Ising asymmetric ladder, with J₁, J₂, J₃, J₄, J₅ and h

Each cell of an infinite asymmetric ladder has spins a and b, each ±1. A prime marks a spin of the previous cell, and a double prime one of the cell before that. The energy is the sum over cells of w = J₁ab + J₂aa′ + J₃bb′ + J₄aba′b′ + J₅bb″ − h(a + b). Bound the least energy per cell, E₀, over all sequences, for (J₁, J₂, J₃, J₄, J₅, h) = (3, −6, 2, −1, 1, 3), (−3, 4, 1, 1, 2, 6) and (3, 6, 2, −5, 4, 9).

Write a cell (a, b) as U = ++, X = +−, Y = −+ or D = −−. A sequence is a walk v → v′ on 16 states, the last two cells, and w(x) is the cost of appending x. For any function u, u(v′) − u(v) telescopes, so E₀ ≥ min [w + u(v′) − u(v)] over all steps. Any cycle's mean cost is an upper bound, and the best u reaches the minimum mean cycle.

For (3, −6, 2, −1, 1, 3), no step is cheaper than appending X to UU, so E₀ ≥ −3 − 6 − 2 + 1 − 1 = −11. Let fₖ(v) = min [w + fₖ₋₁(v′)], with f₀ = 0, be the least cost of k steps from v.

v | w(U) | w(X) | w(Y) | w(D) | f₁ | f₂ | f₃ | f₄
UU | −7 | −11 | 7 | 11 | −11 | −20 | −31 | −40
UX | −9 | −9 | 1 | 17 | −9 | −20 | −29 | −40
UY | 7 | −1 | −7 | 1 | −7 | −14 | −21 | −30
UD | 1 | 5 | −9 | 3 | −9 | −18 | −25 | −32
XU | −9 | −9 | 5 | 13 | −9 | −20 | −29 | −40
XX | −11 | −7 | −1 | 19 | −11 | −20 | −31 | −40
XY | 5 | 1 | −9 | 3 | −9 | −16 | −23 | −30
XD | −1 | 7 | −11 | 5 | −11 | −20 | −27 | −34
YU | −7 | −11 | 7 | 11 | −11 | −20 | −31 | −40
YX | −9 | −9 | 1 | 17 | −9 | −20 | −29 | −40
YY | 7 | −1 | −7 | 1 | −7 | −14 | −21 | −30
YD | 1 | 5 | −9 | 3 | −9 | −18 | −25 | −32
DU | −9 | −9 | 5 | 13 | −9 | −20 | −29 | −40
DX | −11 | −7 | −1 | 19 | −11 | −20 | −31 | −40
DY | 5 | 1 | −9 | 3 | −9 | −16 | −23 | −30
DD | −1 | 7 | −11 | 5 | −11 | −20 | −27 | −34

Cutting the walk into free pieces of k steps gives E₀ ≥ min fₖ/k = −11, −10, −31/3, −10. Karp's algorithm finds the cycle (UUXX), which gives E₀ ≤ −10, leaving gaps of 4.3%, 0, 1.4%, 0. Gaps are relative to the full range of the energy per cell, from the minimum to the maximum mean cycle, 23. Take u = min [fₖ + 10k] over k = 0 to 4. Then no excess Δ = w + u(v′) − u(v) + 10 is negative:

v | u | Δ(U) | Δ(X) | Δ(Y) | Δ(D)
UU | −1 | 3 | 0 | 18 | 22
UX | 0 | 1 | 0 | 11 | 26
UY | 0 | 16 | 9 | 3 | 11
UD | 0 | 11 | 14 | 1 | 12
XU | 0 | 0 | 1 | 15 | 23
XX | −1 | 0 | 3 | 10 | 29
XY | 0 | 14 | 11 | 1 | 13
XD | −1 | 10 | 17 | 0 | 15
YU | −1 | 3 | 0 | 18 | 22
YX | 0 | 1 | 0 | 11 | 26
YY | 0 | 16 | 9 | 3 | 11
YD | 0 | 11 | 14 | 1 | 12
DU | 0 | 0 | 1 | 15 | 23
DX | −1 | 0 | 3 | 10 | 29
DY | 0 | 14 | 11 | 1 | 13
DD | −1 | 10 | 17 | 0 | 15

Δ vanishes along XX → XU → UU → UX → XX, which repeats (UUXX), so E₀ = J₂ − J₅ − h = −10. No other cycle ties. A cheapest fault, …(UUXX) UXX (UUXX)…, pays 1 on XU → UX. Now vary h ≥ 0 alone. As E₀ is concave, certificates at the crossings and limits (not shown) prove the whole table.

a ground state | E₀ | range
(UXX) | (−23 − 2h)/3 | 0 ≤ h ≤ 2
(UUXX) | −7 − h | 2 ≤ h ≤ 4
(UUX) | (−17 − 4h)/3 | 4 ≤ h ≤ 7
(U) | −1 − 2h | h ≥ 7

For (−3, 4, 1, 1, 2, 6), no step is cheaper than appending U to XY, so E₀ ≥ −3 − 4 + 1 − 1 − 2 − 12 = −21.

v | w(U) | w(X) | w(Y) | w(D) | f₁ | f₂ | f₃ | f₄
UU | −7 | 3 | 1 | 3 | −7 | −16 | −25 | −34
UX | −11 | 7 | 1 | 3 | −11 | −22 | −31 | −38
UY | −17 | −3 | 11 | 9 | −17 | −24 | −33 | −42
UD | −17 | −3 | 7 | 13 | −17 | −28 | −37 | −44
XU | −11 | 7 | −3 | 7 | −11 | −20 | −27 | −36
XX | −15 | 11 | −3 | 7 | −15 | −26 | −35 | −42
XY | −21 | 1 | 7 | 13 | −21 | −28 | −37 | −46
XD | −21 | 1 | 3 | 17 | −21 | −32 | −41 | −48
YU | −7 | 3 | 1 | 3 | −7 | −16 | −25 | −34
YX | −11 | 7 | 1 | 3 | −11 | −22 | −31 | −38
YY | −17 | −3 | 11 | 9 | −17 | −24 | −33 | −42
YD | −17 | −3 | 7 | 13 | −17 | −28 | −37 | −44
DU | −11 | 7 | −3 | 7 | −11 | −20 | −27 | −36
DX | −15 | 11 | −3 | 7 | −15 | −26 | −35 | −42
DY | −21 | 1 | 7 | 13 | −21 | −28 | −37 | −46
DD | −21 | 1 | 3 | 17 | −21 | −32 | −41 | −48

So E₀ ≥ min fₖ/k = −21, −16, −41/3, −12. Karp's algorithm finds the cycle (UYUD), which gives E₀ ≤ −17/2, leaving gaps of 49%, 29%, 20%, 14%. Gaps are relative to the full range, 51/2. Take u = min [fₖ + (17/2)k] over k = 0 to 4. Then no excess Δ = w + u(v′) − u(v) + 17/2 is negative:

v | u | Δ(U) | Δ(X) | Δ(Y) | Δ(D)
UU | 0 | 3/2 | 6 | 1 | 0
UX | −11/2 | 0 | 23/2 | 5/2 | 3/2
UY | −17/2 | 0 | 17/2 | 39/2 | 29/2
UD | −23/2 | 0 | 15/2 | 29/2 | 35/2
XU | −3 | 1/2 | 13 | 0 | 7
XX | −19/2 | 0 | 39/2 | 5/2 | 19/2
XY | −25/2 | 0 | 33/2 | 39/2 | 45/2
XD | −31/2 | 0 | 31/2 | 29/2 | 51/2
YU | 0 | 3/2 | 6 | 1 | 0
YX | −11/2 | 0 | 23/2 | 5/2 | 3/2
YY | −17/2 | 0 | 17/2 | 39/2 | 29/2
YD | −23/2 | 0 | 15/2 | 29/2 | 35/2
DU | −3 | 1/2 | 13 | 0 | 7
DX | −19/2 | 0 | 39/2 | 5/2 | 19/2
DY | −25/2 | 0 | 33/2 | 39/2 | 45/2
DD | −31/2 | 0 | 31/2 | 29/2 | 51/2

Δ vanishes along UD → DU → UY → YU → UD, which repeats (UYUD), so E₀ = (J₁ − 2J₂ − h)/2 = −17/2. No other cycle ties. A cheapest fault, …(UYUD) UUD (UYUD)…, pays 1/2 on DU → UU. Now vary J₃ alone.

a ground state | E₀ | range
(UY) | J₃ − 9 | J₃ ≤ 1/2
(UYUD) | −17/2 | 1/2 ≤ J₃ ≤ 3/2
(UUD) | (−24 − J₃)/3 | 3/2 ≤ J₃ ≤ 6
(UD) | −4 − J₃ | J₃ ≥ 6

For (3, 6, 2, −5, 4, 9), no step is cheaper than appending U to XD, so E₀ ≥ 3 − 6 − 2 − 5 − 4 − 18 = −32.

v | w(U) | w(X) | w(Y) | w(D) | f₁ | f₂ | f₃ | f₄ | f₅
UU | −8 | 2 | 2 | 4 | −8 | −20 | −36 | −48 | −60
UX | −2 | −4 | −12 | 18 | −12 | −30 | −42 | −54 | −66
UY | −10 | −20 | 4 | 26 | −20 | −32 | −50 | −62 | −74
UD | −24 | −6 | 10 | 20 | −24 | −40 | −50 | −62 | −80
XU | −16 | 10 | −6 | 12 | −16 | −26 | −38 | −56 | −68
XX | −10 | 4 | −20 | 26 | −20 | −38 | −46 | −62 | −74
XY | −18 | −12 | −4 | 34 | −18 | −26 | −42 | −54 | −66
XD | −32 | 2 | 2 | 28 | −32 | −48 | −58 | −70 | −88
YU | −8 | 2 | 2 | 4 | −8 | −20 | −36 | −48 | −60
YX | −2 | −4 | −12 | 18 | −12 | −30 | −42 | −54 | −66
YY | −10 | −20 | 4 | 26 | −20 | −32 | −50 | −62 | −74
YD | −24 | −6 | 10 | 20 | −24 | −40 | −50 | −62 | −80
DU | −16 | 10 | −6 | 12 | −16 | −26 | −38 | −56 | −68
DX | −10 | 4 | −20 | 26 | −20 | −38 | −46 | −62 | −74
DY | −18 | −12 | −4 | 34 | −18 | −26 | −42 | −54 | −66
DD | −32 | 2 | 2 | 28 | −32 | −48 | −58 | −70 | −88

So E₀ ≥ min fₖ/k = −32, −24, −58/3, −35/2, −88/5. Karp's algorithm finds the cycle (UYXYUD), which gives E₀ ≤ −38/3, leaving gaps of 48%, 28%, 16%, 12%, 12%. Gaps are relative to the full range, 122/3. Take u = min [fₖ + (38/3)k] over k = 0 to 5. Then no excess Δ = w + u(v′) − u(v) + 38/3 is negative:

v | u | Δ(U) | Δ(X) | Δ(Y) | Δ(D)
UU | 0 | 14/3 | 10 | 8/3 | 0
UX | −14/3 | 10 | 2/3 | 0 | 32/3
UY | −12 | 44/3 | 0 | 50/3 | 34
UD | −50/3 | 0 | 32/3 | 34 | 74/3
XU | −16/3 | 2 | 70/3 | 0 | 40/3
XX | −38/3 | 10 | 50/3 | 0 | 80/3
XY | −16/3 | 0 | 4/3 | 2 | 106/3
XD | −74/3 | 0 | 80/3 | 34 | 122/3
YU | 0 | 14/3 | 10 | 8/3 | 0
YX | −14/3 | 10 | 2/3 | 0 | 32/3
YY | −12 | 44/3 | 0 | 50/3 | 34
YD | −50/3 | 0 | 32/3 | 34 | 74/3
DU | −16/3 | 2 | 70/3 | 0 | 40/3
DX | −38/3 | 10 | 50/3 | 0 | 80/3
DY | −16/3 | 0 | 4/3 | 2 | 106/3
DD | −74/3 | 0 | 80/3 | 34 | 122/3

Δ vanishes along UD → DU → UY → YX → XY → YU → UD, which repeats (UYXYUD), so E₀ = (J₄ − 3J₂ − J₃ − J₅ − h)/3 = −38/3. No other cycle ties. A cheapest fault, …(UYXYUD) UYXXYUD (UYXYUD)…, pays 2/3 on YX → XX. Now vary J₃ alone.

a ground state | E₀ | range
(U) | J₃ − 10 | J₃ ≤ −3
(UYXXY) | (J₃ − 62)/5 | −3 ≤ J₃ ≤ 1/3
(UYXXYUD) | (−86 − J₃)/7 | 1/3 ≤ J₃ ≤ 3/2
(UYXYUD) | (−36 − J₃)/3 | 3/2 ≤ J₃ ≤ 3
(XY) | −10 − J₃ | J₃ ≥ 3